Handy–Bessis bounds for a superconducting island with Josephson energy 8 cos φ + 4 cos 2φ + 10 cos 4φ

A superconducting island has H = 4n² + V in units of its charging energy e²/2C, with V = 8 cos φ + 4 cos 2φ + 10 cos 4φ. The phase φ has period 2π, and n = −i d/dφ counts Cooper pairs, with no cut-off. Bound the lowest level, E₀.

Bounds, including derived ones, are rounded outwards (lower ones down, upper ones up). Widths come from the printed numbers.

The lowest state has no node, so cₜ = ∫ψ cos tφ dφ are the moments of a positive measure. For a test function h, (H − E)h = R with
  R = −4h″ + (8 cos φ + 4 cos 2φ + 10 cos 4φ − E)h.
At E = E₀, ∫Rψ dφ = 0. Taking h = cos tφ gives
  5cₜ₊₄ + 2cₜ₊₂ + 4cₜ₊₁ + [4t² − E]cₜ + 4cₜ₋₁ + 2cₜ₋₂ + 5cₜ₋₄ = 0
With c₀ = 1, in terms of E, c₁, c₂ and c₃,
  c₄ = 0.1E − 0.8c₁ − 0.4c₂
  c₅ = −0.8 − 1.2c₁ + 0.2Ec₁ − 0.8c₂ − 1.4c₃
  c₆ = −0.4 − 0.04E − 0.48c₁ − 4.04c₂ + 0.2Ec₂ − 0.8c₃
  c₇ = 0.32 − 0.08E − 0.28c₁ − 0.08Ec₁ − 0.16c₂ − 6.64c₃ + 0.2Ec₃
  c₈ = −0.2 − 1.264E + 0.02E² + 11.392c₁ − 0.32Ec₁ + 6.976c₂ − 0.16Ec₂ + 0.64c₃

Their Toeplitz matrix must be positive. Where that fails, some h has R > 0, which the integral above forbids at E₀. At E = −7,
  h = 6.2 − cos 4φ
  h″ = 16 cos 4φ
  R = 38.4 + 49.6 cos φ + 22.8 cos 2φ − 4 cos 3φ − 9 cos 4φ − 4 cos 5φ − 2 cos 6φ − 5 cos 8φ
R is positive, with minimum 1.2 at φ ≈ ±2.30. As h > 0 too, the local energy E + R/h exceeds E, and E₀ > −7 (Barta).
At E = −4.6,
  h = 264 − 216 cos φ − 8 cos 2φ + 44 cos 3φ − 40 cos 4φ + 12 cos 5φ + cos 6φ − cos 7φ + cos 8φ
  h″ = 216 cos φ + 32 cos 2φ − 396 cos 3φ + 640 cos 4φ − 300 cos 5φ − 36 cos 6φ + 49 cos 7φ − 64 cos 8φ
  R = 134.4 + 158.4 cos φ + 88.2 cos 2φ + 101.4 cos 3φ + 111 cos 4φ + 105.2 cos 5φ + 74.6 cos 6φ + 51.4 cos 7φ + 58.6 cos 8φ + 62 cos 9φ + 7 cos 10φ − 5 cos 11φ + 5 cos 12φ
R is positive, with minimum 5.4 at φ = π. Also h > 0, so E₀ > −4.6.
At E = −3,
  h = −3700 + 4000 cos φ + 100 cos 2φ − 800 cos 3φ + 600 cos 4φ − 200 cos 5φ − cos 6φ
  h″ = −4000 cos φ − 400 cos 2φ + 7200 cos 3φ − 9600 cos 4φ + 5000 cos 5φ + 36 cos 6φ
  R = 8100 + 200 cos φ + 1595 cos 2φ − 800 cos 3φ − 602 cos 4φ + 196 cos 5φ + 753 cos 6φ − 4404 cos 7φ + 2998 cos 8φ − 1000 cos 9φ − 5 cos 10φ
R is positive, with minimum 260 at φ ≈ ±1.88. Here h < 0, so the local energy E + R/h is below E, and E₀ < −3.
The table has the best bounds found as more moments are used, each with an exactly checked h. Diagonalization guides the search for E. The interval's width is relative to the first excitation energy, E₁ − E₀ ≈ 4.13.

moments up to | largest parity block | E₀ | width | seconds
harmonic 4 | 3 | [−15.8, 22.1] | 9.2 | 0.04
harmonic 6 | 4 | [−14.1, 7.1] | 5.1 | 0.03
harmonic 8 | 5 | [−6.3, 1.3] | 1.8 | 0.04
harmonic 10 | 6 | [−5.5, −3.3] | 0.53 | 0.05
harmonic 12 | 7 | [−4.53, −4.31] | 0.053 | 0.06
harmonic 14 | 8 | [−4.448, −4.400] | 0.012 | 0.07
harmonic 16 | 9 | [−4.4259, −4.4225] | 8.2×10⁻⁴ | 0.1
harmonic 20 | 11 | [−4.424168, −4.424143] | 6.1×10⁻⁶ | 0.1
harmonic 24 | 13 | [−4.42415538, −4.42415527] | 2.7×10⁻⁸ | 0.2

E₀ is concave in the coefficient of cos φ in V, with slope ⟨cos φ⟩. The same method gives E₀ ≥ −4.174296 at 7.6 and E₀ ≥ −4.6776357 at 8.4. The chords to E₀ ≤ −4.42415527 at 8 put ⟨cos φ⟩ in [−0.6338, −0.6246], and diagonalization gives −0.6293.

Let E* be the lowest level for V = 8 cos φ + 2 cos 2φ + 10 cos 4φ. With test functions h,
  R = −4h″ + (8 cos φ + 2 cos 2φ + 10 cos 4φ − E)h
  5cₜ₊₄ + cₜ₊₂ + 4cₜ₊₁ + [4t² − E]cₜ + 4cₜ₋₁ + cₜ₋₂ + 5cₜ₋₄ = 0
  c₄ = 0.1E − 0.8c₁ − 0.2c₂
  c₅ = −0.8 − c₁ + 0.2Ec₁ − 0.8c₂ − 1.2c₃
  c₆ = −0.2 − 0.02E − 0.64c₁ − 4.16c₂ + 0.2Ec₂ − 0.8c₃
At E = −6,
  h = 19500 − 15600 cos φ + 1000 cos 2φ + 2000 cos 3φ − 3000 cos 4φ + 1000 cos 5φ − cos 6φ
  h″ = 15600 cos φ − 4000 cos 2φ − 18000 cos 3φ + 48000 cos 4φ − 25000 cos 5φ + 36 cos 6φ
  R = 40600 + 5400 cos φ + 8595 cos 2φ − 16600 cos 3φ − 2001 cos 4φ + 17996 cos 5φ + 5850 cos 6φ + 10996 cos 7φ − 15001 cos 8φ + 5000 cos 9φ − 5 cos 10φ
R is positive, with minimum 4100 at φ ≈ ±1.66. Also h > 0, so E* > −6.
At E = −3.3,
  h = −6400 + 8000 cos φ − 500 cos 2φ − 1200 cos 3φ + 1000 cos 4φ − 400 cos 5φ + cos 6φ
  h″ = −8000 cos φ + 2000 cos 2φ + 10800 cos 3φ − 16000 cos 4φ + 10000 cos 5φ − 36 cos 6φ
  R = 15380 + 4000 cos φ + 3255 cos 2φ + 2440 cos 3φ − 3599 cos 4φ + 1484 cos 5φ − 2952.7 cos 6φ − 6396 cos 7φ + 5001 cos 8φ − 2000 cos 9φ + 5 cos 10φ
R is positive, with minimum 1200 at φ ≈ ±1.91. Here h changes sign at φ ≈ ±0.580. Kept only where h < 0, so that hR < 0, the test function is a trial state of energy below E, so E* < −3.3.
Moments up to harmonic 24 put E* in [−4.63894318, −4.63894305], and E* − E₀ in [−0.21478791, −0.21478767].